The Neumann gap of a polyomino of 15 squares

· · · A ·
· B C D E
F G H I ·
J K L M N
O · · · ·

With ∂ψ/∂n = 0 on the boundary of these 15 unit squares, the continuum −∇² has λ₁ = 0. Bound λ₂. Does the Payne–Weinberger bound for convex regions survive?

Bounds are rounded outwards (lower ones down, upper ones up). Widths come from the printed bounds.

Let m be the mean of ψ on a square. Over adjacent pairs, Σ(m − m′)² ≤ ∫|∇ψ|², and the variance within the squares is at most ∫|∇ψ|²/π². Adding the variances between and within them gives 1/λ₂ ≤ 1/a + 1/π², where a is the gap of the squares' graph Laplacian.

Dropping BG, DI, JK, KL and LM leaves a tree. Join every pair of squares by its path. By Cauchy–Schwarz, 15/a is at most the largest total length of the paths through one link.

link | smaller side | sizes | each side's summed distances to it | total length
GH | FGJKO | 5, 10 | 7, 18 | 5×10 + 10×7 + 5×18 = 210
CH | ABCDE | 5, 10 | 6, 19 | 5×10 + 10×6 + 5×19 = 205
FG | FJO | 3, 12 | 3, 29 | 3×12 + 12×3 + 3×29 = 159
CD | ADE | 3, 12 | 2, 30 | 3×12 + 12×2 + 3×30 = 150
HI | IMN | 3, 12 | 3, 24 | 3×12 + 12×3 + 3×24 = 144
FJ | JO | 2, 13 | 1, 41 | 2×13 + 13×1 + 2×41 = 121
IM | MN | 2, 13 | 1, 36 | 2×13 + 13×1 + 2×36 = 111
JO | O | 1, 14 | 0, 54 | 14 + 54 = 68
MN | N | 1, 14 | 0, 49 | 14 + 49 = 63
AD | A | 1, 14 | 0, 43 | 14 + 43 = 57
DE | E | 1, 14 | 0, 43 | 14 + 43 = 57
BC | B | 1, 14 | 0, 34 | 14 + 34 = 48
GK | K | 1, 14 | 0, 34 | 14 + 34 = 48
HL | L | 1, 14 | 0, 29 | 14 + 29 = 43

So a ≥ 1/14 and λ₂ ≥ 0.0709. The full Laplacian has the diagonal (1, 2, 3, 4, 1, 2, 4, 4, 3, 3, 3, 3, 3, 1, 1). With 0.287 taken off it, the pivots are 0.713, 1.71, 2.13, 1.84, 0.170, 1.71, 2.21, 1.63, −3.63, 2.05, 1.84, 2.40, 2.77, 0.352, 0.0021. Only I's is negative, so a > 0.287 and λ₂ ≥ 0.278. From above, try a bilinear ψ with these corner values:

  ·   ·   · −17 −16   ·
  ·   2  −1 −12 −16 −17
 14   8   1  −7 −13 −18
 16  13   5  −4  −8 −10
 21  18   6  −2  −8 −10
 23  24   ·   ·   ·   ·

Summed from A to O, ∫|∇ψ|² = (76 + 262 + 624 + 250 + 76 + 204 + 460 + 508 + 250 + 204 + 670 + 448 + 160 + 24 + 118)/6 = 2167/3, ∫ψ² = (8404 + 352 + 1122 + 5308 + 9250 + 5952 + 1870 + 310 + 2428 + 10506 + 4300 + 280 + 1168 + 2928 + 16696)/36 = 35437/18 and ∫ψ = 1/2. Without its mean, ψ gives λ₂ ≤ 0.367. On triangles of diameter h, Crouzeix–Raviart elements with Liu's correction, and conforming linear ones, give these lower and upper bounds:

h | edges | lower | upper | width/upper | time
1 | 101 | 0.308 | 0.366 | 16% | 10 ms
1/2 | 382 | 0.324 | 0.346 | 6.4% | 20 ms
1/4 | 1484 | 0.3302 | 0.3384 | 2.4% | 40 ms
1/8 | 5848 | 0.3326 | 0.3358 | 0.95% | 0.3 s (also bounding λ₃ to λ₆)

The farthest corners are 4 apart across and 5 in height. For a convex region, Payne and Weinberger would give λ₂ ≥ π²/41 ≥ 0.240. Here it happens to hold, since λ₂ ≥ 0.3326.